Quantum free energy of scalar vibrations on a three-dimensional net with coordination 6 and 8 at T = 1/8

The infinite net has sites A and B in each cell (r₁,r₂,r₃). The bonds are A–A(0,0,1), A–A(0,1,1), A–B, A–B(1,0,0), A–B(0,−1,0), A–B(1,−1,0), B–B(0,1,0) and their translates, where a bare letter means cell 0. Each site has one displacement u, with mass 4 on A and 1 on B. Bonds have energy ½κ(u − u′)², with κ = 1 on every bond. With ħ and Boltzmann's constant 1, bound W, the excess of the quantum over the classical free energy per mode.

Bounds are rounded outwards (lower ones down, upper ones up), and the gaps between them come from the printed numbers.

W is the mean of g = T ln(sinh y/y), y = 4√x, over the eigenvalues x = ω² of D, the matrix of force constants with each row divided by the mass of its site. As a sum of T ln(1 + x/ν²) over Matsubara frequencies ν, g(x) has derivatives of alternating sign. The absolute entries of D map the site weights (1, 4) to (7, 36), at most 9 times as much, so x ≤ 9.

Site A has four springs to mass 4 and four springs to mass 1, so Dᵢᵢ = 2 and (D²)ᵢᵢ = 2² + 4×1/16 + 4×1/4 = 21/4.
Site B has four springs to mass 4 and two springs to mass 1, so Dᵢᵢ = 6 and (D²)ᵢᵢ = 6² + 4×1/4 + 2×1 = 39.

For k = 0, 1, …, the moments mₖ = ⟨xᵏ⟩ begin 1, 4, 177/8, 565/4, 123017/128, 432941/64, 24919905/512, 2846785/8. The means of (9 − x)xᵏ begin 5, 111/8, 463/8, 39703/128, 241271/128, 6251847/512.

A Gauss, Radau or Lobatto rule replaces the spectrum by a few weighted nodes with the same moments up to order K, fixing none, one or both ends of x's range as nodes. The others are the roots of a polynomial that is orthogonal under the weight which vanishes at those ends. The rule integrates a Hermite interpolant of g, whose remainder has one sign, so rules with a node at 0 give lower bounds and the others upper bounds.
K = 1: Lobatto gives (5/9) g(0) + (4/9) g(9), so W ≥ 0.490.
   Gauss gives g(4), so W ≤ 0.654.
K = 2: Radau gives (49/177) g(0) + (128/177) g(177/32), so W ≥ 0.585.
   Radau gives (200/249) g(111/40) + (49/249) g(9) ≈ 0.409 + 0.217, so W ≤ 0.626.
K = 3: Lobatto gives 0.18596 g(0) + 0.68886 g(463/111) + 0.12518 g(9) ≈ 0 + 0.4629 + 0.1380, so W ≥ 0.600.
   Gauss, from the roots of 392x² − 3376x + 4831, gives 0.5614 g(1.812) + 0.4386 g(6.800) ≈ 0.2111 + 0.4053, so W ≤ 0.617.
K = 4: Radau, from the roots of 77296x² − 736384x + 1343609, gives 0.08056 g(0) + 0.5421 g(2.460) + 0.3773 g(7.067) ≈ 0 + 0.2537 + 0.3573, so W ≥ 0.6110.
   Radau, from the roots of 99184x² − 765832x + 977129, gives 0.50187 g(1.6128) + 0.44704 g(6.1086) + 0.05109 g(9) ≈ 0.17323 + 0.38568 + 0.05634, so W ≤ 0.6153.
K = 5: Lobatto, from the roots of x² − 8.5952x + 13.497, gives 0.05022 g(0) + 0.511438 g(2.0677) + 0.405487 g(6.5275) + 0.0328559 g(9) ≈ 0 + 0.21155 + 0.36505 + 0.03623, so W ≥ 0.6128.
   Gauss, from the roots of 1731952x³ − 22929664x² + 85480001x − 79239408, gives 0.41508 g(1.3923) + 0.30676 g(4.4311) + 0.27816 g(7.4158) ≈ 0.12841 + 0.21459 + 0.27161, so W ≤ 0.6147.

Gaps are relative to the last row's midpoint, W ≈ 0.614, and some odd K are skipped.
K | W ≥ | W ≤ | gap/W
6 | 0.61377 | 0.61445 | 0.11%
7 | 0.61391 | 0.61425 | 0.055%
8 | 0.61405 | 0.61421 | 0.026%
10 | 0.614138 | 0.614172 | 0.0055%
12 | 0.6141508 | 0.6141602 | 0.0015%
14 | 0.6141550 | 0.6141574 | 0.00039%
16 | 0.61415595 | 0.61415665 | 0.00011%
These rules and 16 exact moments took 0.1 s. The Wigner–Kirkwood series begins 4/3 − 59/15 + 14464/567 − 984136/4725 ≈ −185.4, with growing terms. At K = 8, knowing only x ≤ 18 gives W ≤ 0.61423, and having no ceiling W ≤ 0.61425, which multiply the gap by 1.1 and 1.3.

Doubling the mass of every A changes the moments to 1, 7/2, 641/32, 4195/32, 1843913/2048, …, and K = 16 then gives 0.53578250 ≤ W′ ≤ 0.53578311. The reduced isotopic partition-function ratio r per A has ln r = 2(W − W′)/T, so 1.253965 ≤ ln r ≤ 1.253987, where Bigeleisen and Mayer's first-order formula gives 2.67.